Two-sided bounds on the π ionization energies of 2-borylfuran

2-Borylfuran, C₄H₅BO, is the planar ring O–C(BH₂)–CH–CH–CH, numbered 1 to 5 in that order, with B6 on C2. The ring atoms lie on a circle in the yz plane, with z pointing from its centre to O1 and numbers increasing from +z towards +y, and outside bonds are radial (120° angles within substituents). It has O1–C2 = 1.37, C2–C3 = 1.40, C3–C4 = 1.42, C4–C5 = 1.38, C5–O1 = 1.33, C2–B6 = 1.51, B–H = 1.19 and C–H = 1.09 Å. Ĥ is the Coulomb Hamiltonian of 6 π electrons (36 more are frozen) in 6 orbitals: π₁² π₂² π₃² of Hartree–Fock (RHF) in cc-pVDZ, and the 3 virtual π combinations closest to the STO-3G space. Its rounded integrals define a finite-basis problem, not the continuum one. Energies are in eV, with totals counted from E(RHF) = −253.906 Eh. The Fock levels are π₁ −17.44 (62% on O1), π₂ −10.88, π₃ −8.90 (37% on C2), π₄ 4.09 (47% on B6), π₅ 8.24 and π₆ 10.45 (33% on C2). Percentages are uncertified weights of orbitals on atoms and, below, of vectors in excitations i → a of the RHF determinant (only the largest are listed).

ψ is the lowest of 175 ¹A′ states (in Cs). Bound the vertical ionization energies I₁ ≤ I₂ ≤ …, counted within each symmetry, to ²A″ states of C₄H₅BO⁺ in the same orbitals, with trial spaces of up to n + 1 holes and n particles (1h, 2h1p, …) and sharp floors under higher levels. Bounds are rounded outwards. Widths are taken from the printed bounds; other table entries, intermediate steps and diagnostics use unrounded values.

As exceptions, the intervals for I + ε and comparisons between bounds come from the printed numbers. In the tables, the Ritz value θ₁ is an upper bound, and so is rounded up.

A converged Temple bound fixes ψ's energy at −1.3046. Counted from there, Ritz values θ_j are upper bounds on I_j. Let W be the Gram matrix of their residuals, with W₁₁ = σ₁². Let β_m be level m + 1, rounded down after an untimed diagonalization and proved by a Cholesky factorization, so that I_(m+1) ≥ β_m. If θ_m < β_m, the eigenvalues of the m×m matrix θ_j δ_jk − W_jk/√((β_m − θ_j)(β_m − θ_k)) are lower bounds on I₁ to I_m (Lehmann; Temple for m = 1).

²A″ has 210 states, beginning with 93% π₃ hole, 89% π₂ hole, 37% π₃² → π₄ and 24% π₁ hole, and β₁ = 10.44, β₂ = 14.48 and β₃ = 16.75. The bare π₃ hole has θ = 8.904 + 1.305, and 31% of its variance is from 2h1p terms; its largest part is 9.7% π₂² π₃ → π₅². At 3h2p, θ₁ = 9.029, θ₂ = 10.488, W₁₁ = 1.264, W₂₂ = 1.667 and |W₁₂| = 0.02485. Temple gives I₁ ≥ 9.029 − 1.264/(10.44 − 9.029) ≈ 8.13. For m = 2 the diagonal is 9.029 − 1.264/5.451 = 8.80 and 10.488 − 1.667/3.992 = 10.07, and the coupling 0.02485/√(5.451×3.992) = 0.00533, so I₁ ≥ 8.79 and I₂ ≥ 10.07.
space | size | ms | θ₁ | σ₁ | I₁ ≥ (m = 1) | I₁ ≥ (m = 2) | I₁ ≥ (m = 3) | I₂ without β₁
1h | 3 | 0.7 | 10.21 | 4.89 | −93.15 | −1.43 | – | [4.60, 12.19]
2h1p | 30 | 0.7 | 9.68 | 4.12 | −12.53 | 5.07 | 2.46 | [7.26, 11.31]
3h2p | 105 | 1 | 9.03 | 1.12 | 8.13 | 8.79 | 8.86 | [10.17, 10.49]
4h3p | 180 | 2 | 9.001 | 0.493 | 8.831 | 8.956 | 8.969 | [10.382, 10.454]
5h4p | 207 | 3 | 8.9966 | 0.0572 | 8.9943 | 8.9959 | 8.9961 | [10.4448, 10.4450]
At 4h3p, m = 3 is 5.3 times as tight as Temple.

The best bounds, including those from β, compare with Koopmans' theorem (ε is the Fock level, as rounded) as follows, for the distinct tabulated levels enclosed to within 2 eV:
state | largest part | I | width/I | Koopmans' −ε | I + ε
1 ²A″ | 93% π₃ hole | [8.9961, 8.9966] | 0.0056% | 8.90 | [0.0961, 0.0966]
2 ²A″ | 89% π₂ hole | [10.4448, 10.4450] | 0.0019% | 10.88 | [−0.4352, −0.4350]